Sums of squares for the gap of a 4-state chain with a matrix-product ground state

On an infinite chain with the states |0⟩, |1⟩, |2⟩, |3⟩, Ω has amplitudes ⋯A(s₁)A(s₂)⋯, where
A(0) = [[0,0], [1,−1]]
A(1) = [[1,−2], [−2,−1]]
A(2) = [[1,1], [−1,0]]
A(3) = [[1,1], [1,0]]
In H = Σhᵢ, each h projects 2 adjacent sites on the kernel of their density matrix in Ω. Bound the bulk gap Δ.

All bounds are rounded outwards (lower ones down, upper ones up). The percentage width comes from the printed bounds, as does the percentage after “at least”, which is rounded down.

The entries of A(s₁)A(s₂) give the 2-site states that occur in Ω:
(1,1): −2|10⟩ + 5|11⟩ + 3|12⟩ − |13⟩ + |20⟩ − |21⟩ + 2|23⟩ + |30⟩ − |31⟩ + 2|33⟩
(1,2): 2|10⟩ + |12⟩ + |13⟩ − |20⟩ − 3|21⟩ + |22⟩ + |23⟩ − |30⟩ − 3|31⟩ + |32⟩ + |33⟩
(2,1): −|00⟩ + 3|01⟩ + 2|02⟩ − |10⟩ − |12⟩ − 3|13⟩ − |21⟩ − |22⟩ − |23⟩ + |31⟩ + |32⟩ + |33⟩
(2,2): |00⟩ − |01⟩ + |02⟩ + |03⟩ + |10⟩ + 5|11⟩ − 2|12⟩ − 2|13⟩ + 2|21⟩ − |22⟩ − |23⟩ − 2|31⟩ + |32⟩ + |33⟩
They span 4 of 16 dimensions. Products of length 1 span all 2×2 matrices and 2 sites have exactly 4 zero-energy states. So on any longer stretch those differ only by their end indices, and Ω is the infinite chain's only one. The range of h is the orthogonal complement, spanned by these vectors:
|20⟩ − |30⟩
|00⟩ + |01⟩ − |02⟩ + |03⟩
|00⟩ − |10⟩ − |20⟩ − |30⟩
|01⟩ + |10⟩ + |12⟩ + |21⟩
|00⟩ + |03⟩ − |20⟩ + |22⟩ + |31⟩ + |33⟩
|01⟩ − |02⟩ − |20⟩ + |21⟩ + |22⟩ + |33⟩
|01⟩ − |02⟩ − |20⟩ + |21⟩ + |23⟩ + |32⟩
|01⟩ + |03⟩ − |20⟩ + |21⟩ + |22⟩ + |23⟩
|03⟩ − |10⟩ + |13⟩ − |20⟩ − |22⟩ + |32⟩
|11⟩ + |13⟩ − |21⟩ − |23⟩ + |31⟩ + |32⟩ − |33⟩
|00⟩ + |02⟩ − |03⟩ − |10⟩ − |12⟩ + |13⟩ + |23⟩ + |32⟩
|00⟩ − |10⟩ + |22⟩ + 2|32⟩ − |33⟩

The transfer map E(X) = ΣA(s)XA(s)ᵀ is [[3,0,0,6], [−2,−1,4,2], [−2,4,−1,2], [7,1,1,2]] on X₁₁,X₁₂,X₂₁,X₂₂. From (x + 5)(x − 9)(x² + x − 16) = 0 its top eigenvalue is λ = 9, with left eigenvector L = [[19,3], [3,18]] and right R = diag(1, 1). The next in modulus is −5, so the correlation length is 1.70.

One site has density matrix [[36,−9,−18,18], [−9,185,5,−61], [−18,5,50,20], [18,−61,20,62]]/333. A single mode Σₓe^(ikx)(Oₓ − ⟨O⟩)Ω is orthogonal to Ω, so Δ is at most its energy f/S, where f and S are the Fourier sums over all x of ⟨O₀†HOₓ⟩ and of the connected Cₓ = ⟨O₀†Oₓ⟩. Cₓ and S come from unrounded values. The 9 best distinct bounds from the |s⟩⟨t|, with k the best multiple of π/2 or π/3 for each O:
O | ⟨O⟩ | C₀, C₁, C₂ | f | k | S | Δ ≤
|0⟩⟨0| | 4/37 | 132/1369, 4/12321, −0.00635 | 0.123 + 0.00508 cos k | π/2 | 0.107 | 1.15
|0⟩⟨1| | −1/37 | 0.555, −0.0328, 0.0242 | 0.793 + 0.0156 cos k | π | 0.718 | 1.09
|1⟩⟨0| | −1/37 | 147/1369, −0.0328, 0.0242 | 0.06528 − 0.01186 cos k | π | 561/2072 | 0.285
|1⟩⟨2| | 5/333 | 0.150, −0.0503, 0.0313 | 0.0881 − 0.0141 cos k | π | 0.373 | 0.274
|1⟩⟨3| | −61/333 | 0.153, −0.0342, 0.0359 | 0.104 − 0.0161 cos k | π | 0.361 | 0.333
|2⟩⟨1| | 5/333 | 0.555, −0.0503, 0.0313 | 0.716 + 0.0555 cos k | π | 0.778 | 0.849
|2⟩⟨2| | 50/333 | 0.128, −0.00620, −0.00482 | 0.173 − 0.0429 cos k | π/3 | 0.128 | 1.19
|2⟩⟨3| | 20/333 | 0.183, −0.00728, −0.00472 | 0.222 + 0.0145 cos k | 2π/3 | 0.194 | 1.11
|3⟩⟨1| | −61/333 | 0.522, −0.0342, 0.0359 | 0.772 − 0.000627 cos k | π | 0.731 | 1.06
Optimizing a plane wave of one tensor B that replaces the A's on 1, 2, 3, 4 sites (12, 48, 192, 768 parameters, 3 s) gives Δ ≤ 0.113, 0.102, 0.101, 0.101 at k = π.

Lower bounds. Let εₘ be the least nonzero level of m consecutive terms with open ends. Terms more than 1 apart commute, so their products are ≥ 0, and ‖h‖ ≤ 1. Squaring the block and adding its translates, as Knabe did, then gives Δ ≥ (mεₘ − 1)/(m − 1), which no length below makes positive. More flexibly, a semidefinite program makes Σᵢⱼhᵢhⱼ/(m − |i − j|) − γΣhᵢ/m + Y⊗1 − 1⊗Y ≥ 0 on the block, where Y acts on the excited states of m − 1 terms, within each class of strings that they connect. Over all translates Y cancels and only distant products are missing, so H² ≥ γH and Δ ≥ γ.
m | largest matrix | εₘ ≥ | unknowns in Y | γ | seconds
2 | 64 | 0.1972 | 78 | fails (≈ −0.14) | 0.04
3 | 256 | 0.1924 | 1830 | 0.0822 | 3

What mattered at m = 3. Each version of that inequality is limited by a worst block state (uncertified), whose products at distance 0, 1, … add up to about the best γ, in units of its energy. With Y = 0 it has 28, 52, 20% of its energy on successive terms, whereas Y forces equal shares.
version | products by distance | γ
Y = 0 | 1.000, −1.220, 0.036 | none
no products beyond distance 1 | 1.000, −1.092 | none
full | 1.0000, −0.9799, 0.0621 | 0.0822

So 0.0822 ≤ Δ ≤ 0.101, a width of 19% of the upper bound. The level ε₃ exceeds Δ by at least 90%. A ring of 7 sites has gap 0.153 (uncertified), but these bounds are for the infinite chain.